Two-electron density-matrix bounds for 1,3,4-oxadiazole (C₂H₂N₂O) with C–H at 1.3 Å, (8e, 8o)

The model geometry is planar C2v, with these bond lengths in Å: C1–N1, C2–N2 1.29; each C–O 1.34; N1–N2 1.35; C1–H1, C2–H2 1.07. Angles: C2–O–C1 102°, H1–C1–O 120°. From there C1–H1 and C2–H2 are set to 1.3 Å, the pieces moving rigidly. H is the Coulomb Hamiltonian of 8 electrons in the 8 natural orbitals of a ¹A₁ CASSCF/6-31G solution, with 14 inner orbitals (8 a₁, 1 b₁, 5 b₂) kept full. This finite model is defined by its integrals in double precision, and its lower bounds say nothing about the continuum.

Orbitals (C2v labels; main atomic weights):
1 (a₁): σ(C–H); H 1s 42%, C 2p 34%
2 (b₂): σ(C–H); H 1s 43%, C 2p 41%
3 (b₁): π(C–N, N–N); N 2p 77%, C 2p 21%
4 (a₂): π(C–N); C 2p 63%, N 2p 37%
5 (b₁): π*(C–N, C–O); C 2p 64%, N 2p 23%
6 (a₂): π*(C–N, N–N); N 2p 63%, C 2p 37%
7 (a₁): σ*(C–H); H 1s 57%, C 2s 21%
8 (b₂): σ*(C–H); H 1s 56%, C 2p 26%

The determinant Φ with occupations |22220000⟩ lies at −260.3818 hartree. E is H's lowest singlet eigenvalue, in millihartree (mEh) from there, and −E will be called the correlation energy. How closely does each positivity condition bound E, and what does it forbid?

Energy bounds are rounded outwards (lower ones down, upper ones up). The gaps and percentages that follow come from the printed numbers, and are rounded down where marked ≥.

⟨H⟩ is linear in the one- and two-electron density matrices (the moments), so its minimum under conditions that every state obeys is a lower bound, here certified in interval arithmetic. The minimizing moments are called the optimum. With annihilators a, occupations n = a†a and their total N, ⟨B†B⟩ ≥ 0 for any linear combination B of monomials aa (D), a†a† (Q) or a†a (G). For aaa (T1) or a†aa (T2), the three-electron terms cancel in ⟨B†B + BB†⟩ ≥ 0. The moments are spin-invariant, and obey the sum rules ⟨X(N − 8)⟩ = ⟨XS_z⟩ = 0 for X = 1 or a†a. So the 8 electrons form 10 singlet and 18 triplet pairs, as do the 8 holes. The 316 distinct moments fill blocks of these sizes.
operators | A₁ | A₂ | B₁ | B₂
D, Q, spin 0 | 12 | 8 | 8 | 8
D, Q, spin 1 | 4 | 8 | 8 | 8
G, spin 0 | 16 | 16 | 16 | 16
G, spin 1 | 16 | 16 | 16 | 16
T1, spin 1/2 | 42 | 42 | 42 | 42
T1, spin 3/2 | 14 | 14 | 14 | 14
T2, spin 1/2 | 128 | 128 | 128 | 128
T2, spin 3/2 | 56 | 56 | 56 | 56

H couples Φ by V = 145 mEh to a function with occupations |22111100⟩ that lies Δ = 995 above it, so those two alone reach about Δ/2 − √(V² + Δ²/4) = −21. Full CI (468 ¹A₁ functions) gives a state Ψ with the leading weights |22220000⟩ 0.884, |22111100⟩ 0.034, |22202000⟩ 0.018, |11220011⟩ 0.015, |22020200⟩ 0.0097, |22200200⟩ 0.0094 and occupations 1.963, 1.963, 1.933, 1.898, 0.089, 0.081, 0.037, 0.036. Ψ proves E ≤ −117.722 and is numerically exact, so a lower bound's gap to that is its own slack. Among cheaper upper bounds, CISD (45 functions) gives −108.6, CISDT (149 functions) gives −109.1 and CISDTQ (319 functions) gives −117.44.

In the ladder, Pauli caps each spin orbital at one electron. An eigenvalue is the least value of a condition's mean square over B with coefficients of norm 1, and the last column has those below −10⁻⁵ of the next two conditions, at each optimum.
conditions | E ≥ | gap | gap over −E | seconds | eigenvalues
D | −4388 | 4270.278 | 3627% | 0.04 | Q −3.0, G −12
D+Pauli | −2991 | 2873.278 | 2441% | 0.04 | Q −1.0, G −6.0
DQ | −1130 | 1012.278 | 860% | 0.04 | G −3.0, T1 −0.50
DG | −133.61 | 15.888 | 13% | 0.07 | Q −0.046, T1 −0.045
DQG | −128.93 | 11.208 | 9.5% | 0.09 | T1 −0.014, T2 −0.031
DQG+T1 | −119.79 | 2.068 | 1.8% | 0.4 | T2 −0.0051
DQG+T2 | −117.956 | 0.234 | 0.20% | 1.2 | –
DQG+T1+T2 | −117.955 | 0.233 | 0.20% | 1.3 | –

D alone lets orbital 1 [σ(C–H)] hold 3.89 electrons, and Pauli closes 33% of the D gap.

The D+Pauli optimum violates Q, for example on orbital 4 [π(C–N)]. For B = a†₄↑a†₄↓, B†B = (1−n₄↑)(1−n₄↓) = 1 − n₄↑ − n₄↓ + n₄↑n₄↓ has the mean 0.030 in Ψ, but −0.997 in that optimum. In all, Q closes 65% of the D+Pauli gap. Imposing this inequality alone gives E ≥ −2955, or 1.9% of the gain from Q.

The DQ optimum violates G, for example on orbitals 6 [π*(C–N, N–N)] and 7 [σ*(C–H)]. For B = a†₇↑a₆↓, B†B = n₆↓(1−n₇↑) = n₆↓ − n₆↓n₇↑ has the mean 0.039 in Ψ, but −0.913 in that optimum. In all, G closes 99% of the DQ gap. Imposing this inequality alone gains next to nothing. All of G on these 2 orbitals gains next to nothing.

The DG optimum violates Q, for example on orbitals 2 [σ(C–H)], 4 [π(C–N)] and 5 [π*(C–N, C–O)]. Take B₁ = a†₅↑a†₅↓, B₂ = a†₄↑a†₄↓ and B₃ = a†₂↑a†₂↓.
rounded mean of | Ψ | DG
B₁†B₁ = (1−n₅↑)(1−n₅↓) = 1 − n₅↑ − n₅↓ + n₅↑n₅↓ | 0.935 | 0.936
B₂†B₂ = (1−n₄↑)(1−n₄↓) = 1 − n₄↑ − n₄↓ + n₄↑n₄↓ | 0.030 | 0.029
B₃†B₃ = (1−n₂↑)(1−n₂↓) = 1 − n₂↑ − n₂↓ + n₂↑n₂↓ | 0.009 | 0.007
B₁†B₂ = a₅↓a₅↑a†₄↑a†₄↓ = a†₄↑a†₄↓a₅↓a₅↑ | −0.135 | −0.145
B₁†B₃ = a₅↓a₅↑a†₂↑a†₂↓ = a†₂↑a†₂↓a₅↓a₅↑ | −0.009 | −0.045
B₂†B₃ = a₄↓a₄↑a†₂↑a†₂↓ = a†₂↑a†₂↓a₄↓a₄↑ | 0.002 | −0.017
For B = B₁ + 4B₂ + 4B₃, the last column gives ⟨B†B⟩ = 0.936 + 16×0.029 + 16×0.007 − 8×0.145 − 8×0.045 − 32×0.017 = −0.552, against 0.471 in Ψ. In all, Q closes 29% of the DG gap. Imposing this 3×3 block alone gives E ≥ −133.57, or 0.9% of the gain from Q. All of Q on these 3 orbitals gives E ≥ −133.57, or 0.9% of that gain.

The DQG optimum violates T1, for example on orbitals 3 [π(C–N, N–N)], 4 [π(C–N)] and 6 [π*(C–N, N–N)]. Take B₁ = a₆↑a₄↑a₃↓ and B₂ = a₆↓a₄↑a₃↑ (braces are anticommutators).
rounded mean of | Ψ | DQG
{B₁†, B₁} = n₃↓n₄↑n₆↑ + (1−n₃↓)(1−n₄↑)(1−n₆↑) = 1 − n₃↓ − n₄↑ − n₆↑ + n₃↓n₄↑ + n₃↓n₆↑ + n₄↑n₆↑ | 0.011 | −0.001
{B₂†, B₂} = n₃↑n₄↑n₆↓ + (1−n₃↑)(1−n₄↑)(1−n₆↓) | 0.003 | −0.002
{B₁†, B₂} = [n₄↑ + (1−n₄↑)]a†₃↓a†₆↑a₆↓a₃↑ = a†₃↓a†₆↑a₆↓a₃↑ | 0.005 | 0.006
The last column's −0.002 for B₂ is already impossible, and the cross term makes it worse. For B = B₁ − B₂, ⟨B†B + BB†⟩ = −0.001 − 0.002 − 2×0.006 = −0.015, against 0.004 in Ψ. In all, T1 closes 82% of the DQG gap. Imposing this 2×2 block alone gives E ≥ −128.18, or 8.2% of the gain from T1. All of T1 on these 3 orbitals gives E ≥ −127.78, or 13% of that gain.

The DQG optimum violates T2, for example on orbitals 3 [π(C–N, N–N)], 4 [π(C–N)] and 6 [π*(C–N, N–N)]. Take B₁ = a†₃↓a₄↑a₃↑ and B₂ = a†₆↓a₆↑a₄↑.
rounded mean of | Ψ | DQG
{B₁†, B₁} = n₃↑(1−n₃↓)n₄↑ + (1−n₃↑)n₃↓(1−n₄↑) = n₃↓ − n₃↑n₃↓ + n₃↑n₄↑ − n₃↓n₄↑ | 0.003 | 0.000
{B₂†, B₂} = n₄↑n₆↑(1−n₆↓) + (1−n₄↑)(1−n₆↑)n₆↓ | 0.012 | −0.001
{B₁†, B₂} = −[n₄↑ + (1−n₄↑)]a†₃↑a†₆↓a₆↑a₃↓ = −a†₃↑a†₆↓a₆↑a₃↓ | −0.005 | −0.006
The last column's −0.001 for B₂ is already impossible, and the cross term makes it worse. For B = B₁ + B₂, ⟨B†B + BB†⟩ = 0.000 − 0.001 − 2×0.006 = −0.013, against 0.005 in Ψ. In all, T2 closes 98% of the DQG gap. Imposing this 2×2 block alone gives E ≥ −128.07, or 7.8% of the gain from T2. All of T2 on these 3 orbitals gives E ≥ −127.78, or 10% of that gain.

The DQG+T1 optimum violates T2, for example on orbitals 1, 2 [σ(C–H)], 3 [π(C–N, N–N)], 4 [π(C–N)] and 5 [π*(C–N, C–O)]. Take B₁ = a†₅↓a₅↑a₃↑, B₂ = a†₁↓a₃↑a₁↑, B₃ = a†₂↓a₃↑a₂↑ and B₄ = a†₄↓a₄↑a₃↑.
rounded mean of | Ψ | DQG+T1
{B₁†, B₁} = n₃↑n₅↑(1−n₅↓) + (1−n₃↑)(1−n₅↑)n₅↓ = n₅↓ + n₃↑n₅↑ − n₃↑n₅↓ − n₅↑n₅↓ | 0.01308 | 0.01193
{B₂†, B₂} = n₁↑(1−n₁↓)n₃↑ + (1−n₁↑)n₁↓(1−n₃↑) | 0.00982 | 0.00838
{B₃†, B₃} = n₂↑(1−n₂↓)n₃↑ + (1−n₂↑)n₂↓(1−n₃↑) | 0.00963 | 0.00784
{B₄†, B₄} = n₃↑n₄↑(1−n₄↓) + (1−n₃↑)(1−n₄↑)n₄↓ | 0.00529 | 0.00504
{B₁†, B₂} = −[n₃↑ + (1−n₃↑)]a†₁↓a†₅↑a₅↓a₁↑ = −a†₁↓a†₅↑a₅↓a₁↑ | −0.00025 | −0.00054
{B₁†, B₃} = −[n₃↑ + (1−n₃↑)]a†₂↓a†₅↑a₅↓a₂↑ = −a†₂↓a†₅↑a₅↓a₂↑ | −0.00017 | −0.00022
{B₁†, B₄} = [n₃↑ + (1−n₃↑)]a†₄↓a†₅↑a₅↓a₄↑ = a†₄↓a†₅↑a₅↓a₄↑ | 0.00430 | 0.00519
{B₂†, B₃} = [n₃↑ + (1−n₃↑)]a†₁↑a†₂↓a₂↑a₁↓ = a†₁↑a†₂↓a₂↑a₁↓ | −0.00815 | −0.00639
{B₂†, B₄} = −[n₃↑ + (1−n₃↑)]a†₁↑a†₄↓a₄↑a₁↓ = −a†₁↑a†₄↓a₄↑a₁↓ | 0.00152 | 0.00212
{B₃†, B₄} = −[n₃↑ + (1−n₃↑)]a†₂↑a†₄↓a₄↑a₂↓ = −a†₂↑a†₄↓a₄↑a₂↓ | 0.00138 | 0.00132
For B = B₁ + 2B₂ + 2B₃ − 2B₄, the last column gives ⟨B†B + BB†⟩ = 0.01193 + 4×0.00838 + 4×0.00784 + 4×0.00504 − 4×0.00054 − 4×0.00022 − 4×0.00519 − 8×0.00639 − 8×0.00212 − 8×0.00132 = −0.00547, against 0.00476 in Ψ. In all, T2 closes 89% of the DQG+T1 gap. Imposing this 4×4 block alone gives E ≥ −119.75, or 2.2% of the gain from T2. All of T2 on these 5 orbitals gives E ≥ −119.672, or 6.4% of that gain.

The optima's moments, here and above, are uncertified. In this selection, n with no arrow counts both spins, and S is an orbital's spin.
rounded mean of | Ψ | DQG+T1+T2 | DQG+T1 | DQG | DQ
n₁ | 1.963 | 1.963 | 1.961 | 1.959 | 1.000
n₂ | 1.963 | 1.962 | 1.961 | 1.959 | 1.000
n₃ | 1.933 | 1.933 | 1.933 | 1.923 | 1.000
n₄ | 1.898 | 1.898 | 1.897 | 1.894 | 1.000
n₅ | 0.089 | 0.089 | 0.090 | 0.100 | 1.000
n₆ | 0.081 | 0.081 | 0.081 | 0.083 | 1.000
n₇ | 0.037 | 0.038 | 0.040 | 0.042 | 1.000
n₈ | 0.036 | 0.036 | 0.038 | 0.040 | 1.000
a†₅↑a†₅↓a₄↓a₄↑ | −0.135 | −0.135 | −0.134 | −0.134 | 0.000
a†₆↑a†₆↓a₃↓a₃↑ | −0.101 | −0.102 | −0.105 | −0.131 | 0.000
a†₆↑a†₆↓a₄↓a₄↑ | −0.097 | −0.097 | −0.098 | −0.113 | 0.000
S₅·S₆ | −0.023 | −0.023 | −0.022 | −0.012 | 0.000
S₃·S₄ | −0.023 | −0.023 | −0.022 | −0.015 | 0.000

So −117.955 ≤ E ≤ −117.722. CISD provably holds at least 108.6/128.93 ≥ 84.2% of the correlation energy by DQG, and 108.6/117.955 ≥ 92.0% by DQG+T1+T2.